Local energies for two electrons on a graph of five sites and five bonds

The bonds ⟨ij⟩ are 1–2, 1–3, 2–3, 3–4, 4–5. An up and a down electron hop with amplitude −t, and have energy U on the same site and V on bonded sites. Enclose the lowest eigenvalue E₀ for
  (a) t = 3; U = 2; V = −2
  (b) t = 1; U = 6; V = −4

Bounds are rounded outwards (lower ones down, upper ones up). Percentages come from the rounded numbers as printed.

(a) Let ψ depend on the particles' sites, in the order named. No off-diagonal element is positive, so by Perron–Frobenius some ground state is nonnegative and has every symmetry. Up to the site permutation (1 2), and exchanging the electrons, the amplitudes (with their weights) are ψ₁ on [1,1] (2), ψ₂ on [1,2] (2), ψ₃ on [1,3] (4), ψ₄ on [1,4] (4), ψ₅ on [1,5] (4), ψ₆ on [3,3] (1), ψ₇ on [3,4] (2), ψ₈ on [3,5] (2), ψ₉ on [4,4] (1), ψ₁₀ on [4,5] (2), ψ₁₁ on [5,5] (1). The weight w counts the configurations that share an amplitude. H is symmetric for the squared norm Σ wψ², and ⟨H⟩ = Σ wψ(Hψ)/Σ wψ². On the amplitudes, H acts as
  (Hψ)₁ = 2ψ₁ − 6ψ₂ − 6ψ₃
  (Hψ)₂ = −6ψ₁ − 2ψ₂ − 6ψ₃
  (Hψ)₃ = −3ψ₁ − 3ψ₂ − 5ψ₃ − 3ψ₄ − 3ψ₆
  (Hψ)₄ = −3ψ₃ − 3ψ₄ − 3ψ₅ − 3ψ₇
  (Hψ)₅ = −3ψ₄ − 3ψ₅ − 3ψ₈
  (Hψ)₆ = −12ψ₃ + 2ψ₆ − 6ψ₇
  (Hψ)₇ = −6ψ₄ − 3ψ₆ − 2ψ₇ − 3ψ₈ − 3ψ₉
  (Hψ)₈ = −6ψ₅ − 3ψ₇ − 3ψ₁₀
  (Hψ)₉ = −6ψ₇ + 2ψ₉ − 6ψ₁₀
  (Hψ)₁₀ = −3ψ₈ − 3ψ₉ − 2ψ₁₀ − 3ψ₁₁
  (Hψ)₁₁ = −6ψ₁₀ + 2ψ₁₁
The row sums are −10, −14, −17, −12, −9, −16, −17, −12, −10, −11, −4, so E₀ ≥ −17 (Gershgorin).

For any positive ψ, the lowest level is a weighted average of the entry-by-entry ratios Hψ/ψ, as the overlap of ψ with that nonnegative ground state shows. So the least ratio is a lower bound (Barta), while ⟨H⟩ is an upper bound. ψ = (3, 4, 4, 2, 1, 4, 3, 2, 2, 2, 1) gives Hψ = (−42, −50, −59, −30, −15, −58, −42, −21, −26, −19, −10), with ratios −14, −12.5, −14.75, −15, −15, −14.5, −14, −10.5, −13, −9.5, −10. The least gives E₀ ≥ −15, and ⟨H⟩ = (−252 − 400 − 944 − 240 − 60 − 232 − 252 − 84 − 52 − 76 − 10)/(18 + 32 + 64 + 16 + 4 + 16 + 18 + 8 + 4 + 8 + 1) = −2602/189 ≤ −13.7671.

ψ = (13, 16, 19, 10, 5, 19, 13, 6, 7, 4, 2) gives Hψ = (−184, −224, −269, −141, −63, −268, −182, −81, −88, −53, −20), with ratios of about −14.15, −14, −14.16, −14.1, −12.6, −14.11, −14, −13.5, −12.57, −13.25, −10. The least gives E₀ ≥ −269/19 ≥ −14.1579, and ⟨H⟩ = (−4784 − 7168 − 20444 − 5640 − 1260 − 5092 − 4732 − 972 − 616 − 424 − 40)/(338 + 512 + 1444 + 400 + 100 + 361 + 338 + 72 + 49 + 32 + 4) ≤ −14.0197.

Hence −14.1579 ≤ E₀ ≤ −14.0197, a gap of 1.1% of the trial energy's depth below the best unsymmetrized configuration (at −2). Numerically (uncertified) E₀ ≈ −14.0387, so the lower bound has 86% of the slack.

(b) Now
  (Hψ)₁ = 6ψ₁ − 2ψ₂ − 2ψ₃
  (Hψ)₂ = −2ψ₁ − 4ψ₂ − 2ψ₃
  (Hψ)₃ = −ψ₁ − ψ₂ − 5ψ₃ − ψ₄ − ψ₆
  (Hψ)₄ = −ψ₃ − ψ₄ − ψ₅ − ψ₇
  (Hψ)₅ = −ψ₄ − ψ₅ − ψ₈
  (Hψ)₆ = −4ψ₃ + 6ψ₆ − 2ψ₇
  (Hψ)₇ = −2ψ₄ − ψ₆ − 4ψ₇ − ψ₈ − ψ₉
  (Hψ)₈ = −2ψ₅ − ψ₇ − ψ₁₀
  (Hψ)₉ = −2ψ₇ + 6ψ₉ − 2ψ₁₀
  (Hψ)₁₀ = −ψ₈ − ψ₉ − 4ψ₁₀ − ψ₁₁
  (Hψ)₁₁ = −2ψ₁₀ + 6ψ₁₁
The row sums are 2, −8, −9, −4, −3, 0, −9, −4, 2, −7, 4, so E₀ ≥ −9.

ψ = (2, 6, 6, 2, 1, 3, 3, 1, 1, 1, 1) gives Hψ = (−12, −40, −43, −12, −4, −12, −21, −6, −2, −7, 4), with ratios of about −6, −6.67, −7.17, −6, −4, −4, −7, −6, −2, −7, 4. The least gives E₀ ≥ −43/6 ≥ −7.1667, and ⟨H⟩ = (−48 − 480 − 1032 − 96 − 16 − 36 − 126 − 12 − 2 − 14 + 4)/(8 + 72 + 144 + 16 + 4 + 9 + 18 + 2 + 1 + 2 + 1) = −1858/277 ≤ −6.7075.

ψ = (3, 9, 10, 3, 1, 4, 5, 2, 2, 2, 1) gives Hψ = (−20, −62, −69, −19, −6, −26, −34, −9, −2, −13, 2), with ratios of about −6.67, −6.89, −6.9, −6.33, −6, −6.5, −6.8, −4.5, −1, −6.5, 2. The least gives E₀ ≥ −69/10 = −6.9, and ⟨H⟩ = (−120 − 1116 − 2760 − 228 − 24 − 104 − 340 − 36 − 4 − 52 + 2)/(18 + 162 + 400 + 36 + 4 + 16 + 50 + 8 + 4 + 8 + 1) = −4782/707 ≤ −6.7637.

Hence −6.9 ≤ E₀ ≤ −6.7637, a gap of 4.9% of the trial energy's depth below the best unsymmetrized configuration (at −4). Numerically E₀ ≈ −6.8258, so the lower bound has 54% of the slack.